Spin conditions in density-matrix bounds: ClNF⁺ with N–F at 1.5 Å, (6e, 5o)

The model geometry is Cs, with these bond lengths in Å: N–F 1.26; N–Cl 1.60. Angle: Cl–N–F 112°. From there N–F is set to 1.5 Å, the pieces moving rigidly. H is the Coulomb Hamiltonian of 6 electrons in the 5 natural orbitals of a CASSCF/def2-SVP solution, averaged equally over ³A′ and ¹A′, with 13 inner orbitals (12 a′, 1 a″) kept full. This finite model is defined by its integrals in double precision, and its lower bounds say nothing about the continuum.

Orbitals (Cs labels; main atomic weights):
1 (a″): π(N–F); F 2p 82%, N 2p 16%
2 (a′): σ(N–F); F 2p 60%, N 2p 38%
3 (a″): mixed π; Cl 3p 60%, N 2p 26%
4 (a″): π*(N–Cl); N 2p 57%, Cl 3p 37%
5 (a′): σ*(N–F); N 2p 50%, F 2p 36%

The determinant Φ with occupations |22110⟩ and unpaired spins up lies at −612.4222 hartree. E is H's lowest triplet eigenvalue, in millihartree (mEh) from there, and −E will be called the correlation energy. How much does each way of imposing the spin tighten the lower bound, and can the bounds order the triplet and the singlet of this H?

Energy bounds are rounded outwards (lower ones down, upper ones up). The gaps and percentages that follow come from the printed numbers, and are rounded up where marked ≤.

⟨H⟩ is linear in the one- and two-electron density matrices (the moments), so its minimum under conditions that every state obeys is a lower bound, here certified in interval arithmetic. The minimizing moments are called the optimum. With annihilators a, occupations n = a†a and their total N, ⟨B†B⟩ ≥ 0 for any linear combination B of monomials aa (D), a†a† (Q) or a†a (G). For aaa (T1) or a†aa (T2), the three-electron terms cancel in ⟨B†B + BB†⟩ ≥ 0. T2′ is ⟨B†B + CC†⟩ ≥ 0, where C is of type a†aa and B adds single annihilators to it.

Full CI (21 ³A′ functions) gives a state Ψ with the leading weights |22110⟩ 0.929, |20112⟩ 0.031, |11211⟩ 0.023, |11121⟩ 0.0076, |10212⟩ 0.0024, |21111⟩ 0.0020 and occupations 1.963, 1.896, 1.027, 1.009, 0.105. Ψ proves E ≤ −83.444 and is numerically exact, so a lower bound's gap to that is its own slack. The lowest singlet (¹A′, led by |22200⟩ 0.864, |22020⟩ 0.065) is at most −178.992 and the lowest quintet (⁵A″, led by |12111⟩ 0.939, |11112⟩ 0.061) is at most 197.1.

With only ⟨X(N − 6)⟩ = 0, for X = 1 or a†a, every spin is admitted, so the singlet caps the bound at −178.992. ⟨X(S_z − 1)⟩ = 0 admits every S ≥ 1. ⟨S²⟩ = 2 on spin-averaged moments admits mixtures, such as 2/3 singlet and 1/3 quintet (2/3×0 + 1/3×6 = 2). Those trial states give 2/3×(−178.992) + 1/3×197.1 ≈ −53.6, which is above E, so this mixture does no harm. One can also fix ⟨S²⟩ together with any S_z of the triplet. In the top component, S_z = 1, which is Ψ's and has 4 ↑ and 2 ↓ electrons, ⟨S₋S₊⟩ = 2 − 1×2 = 0, so ⟨XS₊⟩ = 0 as well.

Lower bounds on E, with gaps over the correlation energy:
imposed | moments | DQG | DQG+T1 | DQG+T1+T2′ | seconds | ⟨S²⟩ at DQG
no spin | 106 | −184.0 (121%) | −181.6 (118%) | −179.5 (115%) | 0.02/0.04/0.1 | 0.01
S², averaged | 106 | −98.08 (18%) | −86.41 (3.6%) | −85.103 (2.0%) | 0.03/0.04/0.1 | 2.00
S_z = 1 alone | 249 | −85.395 (2.3%) | −83.445 (≤ 0.0012%) | −83.445 (≤ 0.0012%) | 0.06/0.1/0.4 | 2.00
S², S_z = 0 | 249 | −98.03 (17%) | −86.30 (3.4%) | −84.860 (1.7%) | 0.05/0.1/0.4 | 2.00
S², S_z = 1, S₊ | 249 | −85.391 (2.3%) | −83.445 (≤ 0.0012%) | −83.445 (≤ 0.0012%) | 0.07/0.1/0.5 | 2.00

The top component closes 87% of the averaged DQG gap. In a true triplet, the projection theorem gives that component's n↑, n↓ = n/2 ± 1/2 ⟨s·S⟩ for an orbital with occupation n and spin s. At the DQG optima (uncertified):
orbital | n↑, n↓ in Ψ | top component | averaged n | averaged ⟨s·S⟩ | implied n↑, n↓
1 | 0.999, 0.964 | 0.999, 0.958 | 1.931 | 0.056 | 0.994, 0.938
2 | 0.947, 0.950 | 0.944, 0.947 | 1.861 | 0.046 | 0.954, 0.908
3 | 1.000, 0.027 | 1.000, 0.033 | 1.137 | 0.889 | 1.013, 0.124
4 | 0.998, 0.011 | 0.999, 0.011 | 0.922 | 0.952 | 0.937, −0.015
5 | 0.056, 0.049 | 0.059, 0.051 | 0.149 | 0.058 | 0.104, 0.046
No triplet has n₃↑ = 1.013 or n₄↓ = −0.015.

Even in the top component, the DQG optimum violates T1, for example on orbitals 1 [π(N–F)], 2 [σ(N–F)], 3 [mixed π], 4 [π*(N–Cl)] and 5 [σ*(N–F)]. Take B₁ = a₂↓a₂↑a₁↓, B₂ = a₅↓a₄↓a₂↑ and B₃ = a₅↓a₃↓a₂↑ (braces are anticommutators).
rounded mean of | Ψ | DQG
{B₁†, B₁} = n₁↓n₂↑n₂↓ + (1−n₁↓)(1−n₂↑)(1−n₂↓) = 1 − n₁↓ − n₂↑ − n₂↓ + n₁↓n₂↑ + n₁↓n₂↓ + n₂↑n₂↓ | 0.9331 | 0.9261
{B₂†, B₂} = n₂↑n₄↓n₅↓ + (1−n₂↑)(1−n₄↓)(1−n₅↓) | 0.0163 | 0.0183
{B₃†, B₃} = n₂↑n₃↓n₅↓ + (1−n₂↑)(1−n₃↓)(1−n₅↓) | 0.0134 | 0.0150
{B₁†, B₂} = −[n₂↑ + (1−n₂↑)]a†₁↓a†₂↓a₅↓a₄↓ = −a†₁↓a†₂↓a₅↓a₄↓ | −0.0512 | −0.0553
{B₁†, B₃} = −[n₂↑ + (1−n₂↑)]a†₁↓a†₂↓a₅↓a₃↓ = −a†₁↓a†₂↓a₅↓a₃↓ | 0.0901 | 0.1023
{B₂†, B₃} = [n₂↑n₅↓ − (1−n₂↑)(1−n₅↓)]a†₄↓a₃↓ = −(1 − n₂↑ − n₅↓)a†₄↓a₃↓ | 0.0028 | 0.0031
For B = B₁ + 3B₂ − 6B₃, the last column gives ⟨B†B + BB†⟩ = 0.9261 + 9×0.0183 + 36×0.0150 − 6×0.0553 − 12×0.1023 − 36×0.0031 = −0.0402, against 0.0730 in Ψ. Alone, this 3×3 block gives E ≥ −85.291, closing 5.1% of the gap.

There too, the DQG optimum violates T2, for example on orbitals 1 [π(N–F)], 2 [σ(N–F)], 3 [mixed π], 4 [π*(N–Cl)] and 5 [σ*(N–F)]. Take B₁ = a†₂↑a₅↓a₄↓, B₂ = a†₂↑a₅↓a₃↓ and B₃ = a†₂↑a₂↓a₁↓.
rounded mean of | Ψ | DQG
{B₁†, B₁} = (1−n₂↑)n₄↓n₅↓ + n₂↑(1−n₄↓)(1−n₅↓) = n₂↑ − n₂↑n₄↓ − n₂↑n₅↓ + n₄↓n₅↓ | 0.9332 | 0.9283
{B₂†, B₂} = (1−n₂↑)n₃↓n₅↓ + n₂↑(1−n₃↓)(1−n₅↓) | 0.9333 | 0.9266
{B₃†, B₃} = n₁↓(1−n₂↑)n₂↓ + (1−n₁↓)n₂↑(1−n₂↓) | 0.0117 | 0.0133
{B₁†, B₂} = [(1−n₂↑)n₅↓ − n₂↑(1−n₅↓)]a†₄↓a₃↓ = −(n₂↑ − n₅↓)a†₄↓a₃↓ | −0.0017 | −0.0015
{B₁†, B₃} = [(1−n₂↑) + n₂↑]a†₄↓a†₅↓a₂↓a₁↓ = a†₄↓a†₅↓a₂↓a₁↓ | 0.0512 | 0.0553
{B₂†, B₃} = [(1−n₂↑) + n₂↑]a†₃↓a†₅↓a₂↓a₁↓ = a†₃↓a†₅↓a₂↓a₁↓ | −0.0901 | −0.1023
For B = B₁ − 2B₂ − 16B₃, the last column gives ⟨B†B + BB†⟩ = 0.9283 + 4×0.9266 + 256×0.0133 + 4×0.0015 − 32×0.0553 − 64×0.1023 = −0.2713, against 0.2636 in Ψ. Alone, this 3×3 block gives E ≥ −85.309, closing 4.2% of the gap.

With averaged moments, the DQG optimum violates T1, for example on orbitals 2 [σ(N–F)], 3 [mixed π] and 5 [σ*(N–F)]. For B = a₅↑a₃↓a₂↑, {B†, B} = n₂↑n₃↓n₅↑ + (1−n₂↑)(1−n₃↓)(1−n₅↑) = 1 − n₂↑ − n₃↓ − n₅↑ + n₂↑n₃↓ + n₂↑n₅↑ + n₃↓n₅↑ has the mean 0.001 in the averaged Ψ, but −0.013 in that optimum.

The singlet is bounded with averaged moments and ⟨S²⟩ = 0. With the top component's bounds and the two trial energies, that encloses its height above the triplet.
conditions | singlet ≥ | at least | at most
DQG | −183.60 | −183.60 − (−83.444) = −100.156 | −178.992 − (−85.391) = −93.601
DQG+T1 | −181.39 | −181.39 − (−83.444) = −97.946 | −178.992 − (−83.445) = −95.547
DQG+T1+T2′ | −179.395 | −179.395 − (−83.444) = −95.951 | −178.992 − (−83.445) = −95.547
DQG proves that the singlet is the lower of the two in these orbitals, and the last rung pins the splitting to a width of 0.404, or 0.42% of the trial energies' difference.